Is there a bond in the 3dδ state of BH⁵⁺?

An electron in ℝ³ has H = −½Δ − 5/r_A − 1/r_B in atomic units, with A and B fixed R apart. In ξ = (r_A+r_B)/R and η = (r_B−r_A)/R, the level that becomes 3d in the united atom, 3dδ, has axial angular momentum m = 2, no node in ξ and no node in η. With its energy E(R), does W = E + 5/R have a well, or dip under its limit at infinite R?

Bounds are rounded outwards (lower ones down, upper ones up), with R²E rounded down, distances after "good to" up and chords' coefficients to the nearest. The percentage and the limit on t come from the printed numbers, and are rounded down.

At large R, 3dδ becomes A's n = 3 parabolic state with n₁ = 0, n₂ = 0, at −25/18. There W ≈ −25/18 + 4/R + 36/(25R³) (uncertified), which repels at long range through the charges 1 and 4 of the fragments.

With E = −2p²/R², 2r_Ar_B(H−E) is the sum of X = −∂(ξ²−1)∂ + 4/(ξ²−1) + p²(ξ²−1) − 6Rξ on ξ > 1 and Y = −∂(1−η²)∂ + 4/(1−η²) + p²(1−η²) − 4Rη on |η| < 1. X's lowest eigenvalue α and Y's lowest β grow with p and cancel at the level, so 3dδ lies above a trial energy exactly when α + β > 0 there. On Laguerre and Legendre series, X and Y are diagonal plus a sum of squares. Dropping the squares beyond a cut gives exact floors under α and β, and zeroing the coefficients beyond it gives ceilings. At R = 30, cuts at N Laguerre and L Legendre terms give:
N | L | W ≥ | W ≤ | above −25/18?
2 | 8 | −3.118 | −1.010 | undecided
2 | 10 | −2.320 | −1.148 | undecided
2 | 12 | −1.641 | −1.220 | undecided
2 | 14 | −1.319 | −1.247 | yes
2 | 16 | −1.263 | −1.254 | yes
2 | 18 | −1.257 | −1.255 | yes

By the virial theorem the product RE falls as R grows, with slope −⟨−½Δ⟩. So a floor under E at R keeps W ≥ −25/18 inwards as far as (RE + 5)/(−25/18). From R = 30:
E(30) ≥ −1.43, so RW ≥ 30×(−1.43) + 5 = −37.9, good to 27.3.
E(27.3) ≥ −1.43, so RW ≥ 27.3×(−1.43) + 5 = −34.039, good to 24.6.
E(24.6) ≥ −1.43, so RW ≥ 24.6×(−1.43) + 5 = −30.178, good to 21.8.
E(21.8) ≥ −1.44, so RW ≥ 21.8×(−1.44) + 5 = −26.392, good to 19.1.
E(19.1) ≥ −1.45, so RW ≥ 19.1×(−1.45) + 5 = −22.695, good to 16.4.
E(16.4) ≥ −1.45, so RW ≥ 16.4×(−1.45) + 5 = −18.78, good to 13.6.
E(13.6) ≥ −1.47, so RW ≥ 13.6×(−1.47) + 5 = −14.992, good to 10.8.
E(10.8) ≥ −1.49, so RW ≥ 10.8×(−1.49) + 5 = −11.092, good to 8.
E(8) ≥ −1.52, so RW ≥ 8×(−1.52) + 5 = −7.16, good to 5.2.
E(5.2) ≥ −1.58, so RW ≥ 5.2×(−1.58) + 5 = −3.216, good to 2.4.
E(2.4) ≥ −1.74, so RW ≥ 2.4×(−1.74) + 5 = 0.824, which isn't negative.
These 11 steps (80 ms) prove W ≥ −25/18 for all R ≤ 30. They exclude neither a well above −25/18 nor one beyond 30. The 4/R alone would allow steps of 4/(25/18) ≈ 2.88; the first is 2.7, and the shortest but the last 2.7.

As the lowest level of its symmetry, 3dδ also has a concave R²E, since in lengths scaled by R it is the minimum of expectation values that are linear in R. So its chords are floors, and 5 of them (with coefficients shown rounded) do the same work:
0 to 2: R²E from 0 to −7.11, so W ≥ 1.445/R ≥ 0.7225
2 to 5: R²E from −7.11 to −39.49, so W ≥ 14.4767/R² − 5.79333/R ≥ −0.5797
5 to 10: R²E from −39.49 to −148.76, so W ≥ 69.78/R² − 16.854/R ≥ −1.0177
10 to 20: R²E from −148.76 to −575.49, so W ≥ 277.97/R² − 37.673/R ≥ −1.2765
20 to 30: R²E from −575.49 to −1279.96, so W ≥ 833.45/R² − 65.447/R ≥ −1.2849

At R = 30, E ≤ −1.4221 lies at least 0.0332 under −25/18, which is at least 19.9% of the repulsion 5/30. Multiplying both charges by t and dividing R by t multiplies E by t² and the repulsion by t³, so 3dδ would dip under its limit for t < 0.199.